Quantum Max Cut on a polyhedron of 6 triangles and 6 quadrilaterals, with weights

On 11 qubits, hᵢⱼ = (1 − SWAPᵢⱼ)/2 projects on a singlet. Bound the top eigenvalue λ of Σ w hᵢⱼ over the 21 edges:
w = 3 on 2–3, 3–4, 3–9, 6–7, 7–8, 7–10
w = 2 on 1–2, 2–6, 2–10, 4–5, 4–6, 4–8, 8–9, 9–10, 9–11
w = 1 on 1–6, 1–10, 5–6, 5–8, 8–11, 10–11

Bounds are rounded outwards (lower ones down, upper ones up). Percentages come from the printed bounds, and the share of λ that the matching achieves is rounded down.

Any state's score bounds λ from below. A maximum cut, {1,3,5,6,8,10,11} | {2,4,7,9}, misses 1–6, 1–10, 5–6, 5–8, 8–11, 10–11, and scores 36/2 as a product state. Singlets on the matching 1–10, 2–6, 3–4, 7–8, 9–11 leave 1/4 on the other edges, and score 11 + 31/4 = 18.75.

From above, a star of d edges has Σh ≤ (d+1)/2, so the positive parts of 2⟨h⟩ − 1 form a fractional matching. Its dual, yᵢ + yⱼ ≥ w with y = 5/2 on {7}, 3/2 on {2,3,4,9} and 1/2 on {1,5,6,8,10,11}, gives λ ≤ (42 + 11.5)/2 = 26.75.

Squares of Hermitian operators are nonnegative, and expand by h² = h and {hᵢⱼ, hᵢₖ} = (hᵢⱼ + hᵢₖ − hⱼₖ)/2. Images are under the 6 symmetries generated by (4 9)(5 11)(6 10) and (1 5)(2 4)(8 10).
  (6 − 3(h₁,₂ + h₂,₆ + h₂,₁₀) − 2h₂,₃)² = 36 − 15(h₁,₂ + h₂,₆ + h₂,₁₀) − 11h₂,₃ − 3(h₁,₃ + h₃,₆ + h₃,₁₀) − 4.5(h₁,₆ + h₁,₁₀ + h₆,₁₀), weight 20, 3 images
  (2 − (h₂,₃ + h₃,₄ + h₃,₉))² = 4 − 2(h₂,₃ + h₃,₄ + h₃,₉) − 0.5(h₂,₄ + h₂,₉ + h₄,₉), weight 205
  (3 − (h₁,₆ + h₂,₆ + h₄,₆ + h₅,₆ + h₆,₇))² = 9 − 3(h₁,₆ + h₂,₆ + h₄,₆ + h₅,₆ + h₆,₇) − 0.5(h₁,₂ + h₁,₄ + h₁,₅ + h₁,₇ + h₂,₄ + h₂,₅ + h₂,₇ + h₄,₅ + h₄,₇ + h₅,₇), weight 24, 3 images
  (2 − (h₆,₇ + h₇,₈ + h₇,₁₀))² = 4 − 2(h₆,₇ + h₇,₈ + h₇,₁₀) − 0.5(h₆,₈ + h₆,₁₀ + h₈,₁₀), weight 279
  (3 − 2(h₁,₂ + h₁,₆ + h₂,₆))² = 9 − 6(h₁,₂ + h₁,₆ + h₂,₆), weight 8, 6 images
The weighted sum is ≥ 0, with constant 3×20×36 + 205×4 + 3×24×9 + 279×4 + 6×8×9 = 5176. Dropping non-edges, each coefficient of −h should reach 210w:
  1–2, 4–5, 9–11: 20×15 + 2×24×0.5 + 2×8×6 = 420
  1–6, 1–10, 5–6, 5–8, 8–11, 10–11: 20×4.5 + 24×3 + 8×6 = 210
  2–3, 3–4, 3–9: 20×11 + 205×2 = 630
  2–6, 2–10, 4–6, 4–8, 8–9, 9–10: 20×15 + 24×3 + 8×6 = 420
  6–7, 7–8, 7–10: 24×3 + 279×2 = 630
So λ ≤ 5176/210 < 24.6477.

Diagonalization certifies 22.8938 ≤ λ ≤ 22.8939. Measured from the lower end, the stars are 17% off and these squares 7.7%. At level k of a hierarchy, a semidefinite program finds the best sum of squares of degree-k polynomials in Paulis or swaps:
  Pauli level 1 (16 moments): λ ≤ 34.1251, 49% off
  swap level 1 (208 moments): λ ≤ 23.5532, 2.9% off
  Pauli level 2 (208 moments, 0.1 s): λ ≤ 23.2515, 1.6% off
  swap level 1 plus products of two edges (1082 moments, 3 s): λ ≤ 22.9092, 0.067% off

Uncertified ⟨h⟩ at swap level 1 (in brackets, one of several top eigenstates, symmetrized), for one edge of each symmetry class: 0.43 (0.36) on 1–2, 0.37 (0.26) on 1–6, 0.65 (0.64) on 2–3, 0.58 (0.62) on 2–6, 0.66 (0.66) on 6–7. The relaxation puts 12.084 on the 36 pairs within {1,2,3,4,6…10}, where a total spin ≥ 1/2 allows (9 − 1)(9 + 3)/8 = 12. That constraint with its symmetry images gives 23.5093, closing 7% of the gap.

Total spin 11/2 scores 0. For each lower total spin S, the top eigenvalue, and its bound from swap level 1 with ⟨hS²⟩ = S(S+1)⟨h⟩ imposed:
  S = 9/2, irrep [10,1], dimension 11 − 1 = 10: x/2 ≈ 8.284, where x² − 22x + 90 = 0; bound 8.284
  S = 7/2, irrep [9,2], dimension 55 − 11 = 44: 15.168; bound 15.412
  S = 5/2, irrep [8,3], dimension 165 − 55 = 110: 19.857; bound 20.185
  S = 3/2, irrep [7,4], dimension 330 − 165 = 165: 22.825; bound 23.061
  S = 1/2, irrep [6,5], dimension 462 − 330 = 132: 22.894; bound 23.495
Only S = 1/2 and 3/2 have bounds reaching λ.

By the printed squares alone, the matching achieves 18.75/24.6477 ≥ 76.0% of λ.